Weighted clusters for the SU(4) Heisenberg model on a four-coordinated tetragonal net, J = (1, 1)

SU(4) spins, each with four colours, sit on an infinite four-coordinated tetragonal net. Its 3D cell has four sites (A1 to A4), and A2(0,1,0) is A2 shifted by (0,1,0) cells. Each cell's eight bonds form two symmetry classes:
class 1, J₁ = 1: A1–A2(0,1,0), A1–A3(0,0,1), A2–A4(−1,0,1), A3–A4(1,1,0) (making chains)
class 2, J₂ = 1: A1–A2, A1–A3, A2–A4, A3–A4 (making squares)
H = Σ J Pᵢⱼ counts each bond once. Pᵢⱼ swaps two sites' colours. Bound the ground-state energy per site, e.

Bounds are rounded outwards (lower ones down, upper ones up), and a tiny safety margin can shift even round values. Unless stated otherwise, gaps and percentages come from the printed numbers.

Let p₁, p₂ be the means of ⟨P⟩ over each class. Then e = p₁ + p₂. The contents of Young diagrams with at most four rows show 2p₁ + 2p₂ ≥ −3 on a four-arm star (A1, A2, A3, A2(0,1,0), A3(0,0,1)). Multiplying by 0.5 gives e ≥ −1.5000.

Any state bounds e from above. These repeat a unit along the given cell vectors, perhaps with commuting or disjoint gates on top, so that interval arithmetic can evaluate them on the infinite lattice.
optimized unit | repeated by | e ≤
four unentangled spins | (1,0,0) (0,1,0) (0,0,1) | 10⁻⁶
one 8-site cluster | (1,1,−1) (1,0,0) (0,1,1) | −0.7751
one 8-site cluster joined by four 2-site gates | (1,0,0) (1,0,−2) (0,1,0) | −0.7933

For Anderson's cluster bound, spread one cell's total couplings, 4 for p₁ and 4 for p₂, over the matching terms in a cluster, to make an operator W. Averaged over its symmetry copies, ⟨W⟩ = 4e in the ground state, so e ≥ λ/4 for its lowest eigenvalue λ. The weights can be tuned, and other terms added with weights that cancel over equivalent places, since neither changes that average. These are four of 28 clusters tried with tuned weights, each the best trade-off of bound and simplicity in its size range, except III, picked as a weaker contrast:
I, A1 with its four neighbours and one further site: A1, A2, A3, A4, A2(0,1,0), A3(0,0,1)
II, A1 with its four neighbours and three further sites: A1, A2, A3, A4, A2(0,1,0), A3(0,0,1), A4(1,1,1), A4(−1,1,1)
III, an octagon: A1, A2, A1(0,−1,0), A2(0,−1,0), A4(−1,−1,1), A3(−1,−1,1), A4(0,0,1), A3(0,0,1)
IV, A1 with its four neighbours and five further sites: A1, A2, A3, A4, A2(0,1,0), A3(0,0,1), A4(1,1,0), A4(−1,0,1), A4(1,1,1), A4(−1,1,1)

The table has certified lower bounds on e, with the number of free weights in brackets. The gap is from a row's best bound to the best trial state's energy, relative to 1.2933, that state's depth below the infinite-temperature energy 0.5.
cluster | sites | bonds by class | equal weights | tuned weights | added pair terms | added three-site terms | gap | seconds
I | 6 | 2+4 | −1.5349 | −1.5001 (1) | −1.4757 (2) | −1.4757 (4) | 53% | 0.1
II | 8 | 4+4 | −1.5269 | −1.3592 (2) | −1.3178 (4) | −1.2993 (8) | 39% | 0.6
III | 8 | 4+4 | −1.7303 | −1.7303 (1) | none free | none free | 72% | 0.2
IV | 10 | 6+4 | −1.3860 | −1.2799 (3) | −1.2542 (8) | not run | 36% | 4
On IV, tuned weights close 18% of the gap from −1.3860 and added pair terms 4.3%. The 6 sites of I beat the 8 of III by 0.2546.

Number the sites of IV from 1 to 10. Each row's terms share its weight evenly.
for | terms | equal weight | mean in a ground state of that W | tuned weight
p₁ | 1–5, 1–6 | 4/3 | −0.302 | 2.4
p₁ | 2–8, 3–7 | 4/3 | −0.606 | 0.97
p₁ | 5–10, 6–9 | 4/3 | −0.957 | 0.63
p₂ | 1–2, 1–3 | 2 | −0.719 | 2.9
p₂ | 2–4, 3–4 | 2 | −0.810 | 1.1
Equal weights let p₁ be −0.957 on 5–10 but −0.302 on the equivalent 1–5. Tuning gives these two terms the weights 0.32 and 1.2, and both means become −0.655 in a mixture of the tuned W's lowest states. For the Young diagrams [4,3,2,1], [4,2,2,2], [3,3,2,2], [3,3,3,1], [4,4,1,1], W's lowest levels are −5.1196, −5.1146, −5.1114, −5.0351, −4.9868, and no other sector goes below the least of them. With these rounded weights, interval Cholesky factorization proves W ≥ −5.1197, so e ≥ −1.2800. The table's −1.2799 comes from a separate certificate, with the weights tuned to seven decimals.

That optimum still tells apart operators that the lattice makes equivalent. Added terms equalize the sets (a), (b) and (c) in turn, each the best of up to four tried, using three of the five further free weights.
set | added terms | mean just before its turn | weight
(a) | P on 1–9, 1–10 | 0.133 | 0.3
(a) | P on 5–6 | −0.193 | −0.3
(b) | P on 1–7, 1–8 | 0.108 | 0.4
(b) | P on 2–6, 3–5 | −0.154 | −0.4
(c) | P on 1–4 | 0.088 | 0.1
(c) | P on 2–3 | −0.093 | −0.1
The five earlier weights are now 3.2, 0.6, 0.2, 3, 1. With this rounding, W ≥ −5.0253, so e ≥ −1.2564, a gain of 0.0236. With unrounded weights, the three steps bring 43%, 46% and 12% of the gain (101% in all, owing to rounding). The table's −1.2542 comes from a separate certificate, with all eight free weights tuned to seven decimals.

The best lower bound is the table's entry for IV with added pair terms, whose certificate isn't printed. So −1.2542 ≤ e ≤ −0.7933, which is 0.7933 to 1.2542 below the unentangled state's 0. Diagonalizing 8 sites with periods (1,1,−1) (1,0,0) (0,1,1) gives an uncertified −1.0000.
uncertified mean | optimum of cluster IV | best trial state | difference × coefficient in e
p₁ | −0.6349 | −0.0294 | 0.6055
p₂ | −0.6192 | −0.7639 | −0.1447
The last column adds up to 0.4608, which differs from cluster IV's gap of 0.4609 owing to rounding.

Retuning cluster II, without added terms, at other values of J₂ gives these bounds, beside its uncertified means:
J₂ | e ≥ | p₁ | p₂
0.25 | −0.9107 | −0.85 | −0.24
0.5 | −1.0234 | −0.72 | −0.60
0.75 | −1.1844 | −0.68 | −0.68
1.25 | −1.5435 | −0.60 | −0.75
1.5 | −1.7344 | −0.58 | −0.77
2 | −2.1227 | −0.55 | −0.79
Used as a trial state at another J₂, the original ground state has energy e + (p₂)(J₂ − 1), which can't be below that row's bound. Since e ≤ −0.7933, J₂ = 0.25 gives p₂ ≤ (−0.9107 + 0.7933)/(−0.75) ≤ 0.157.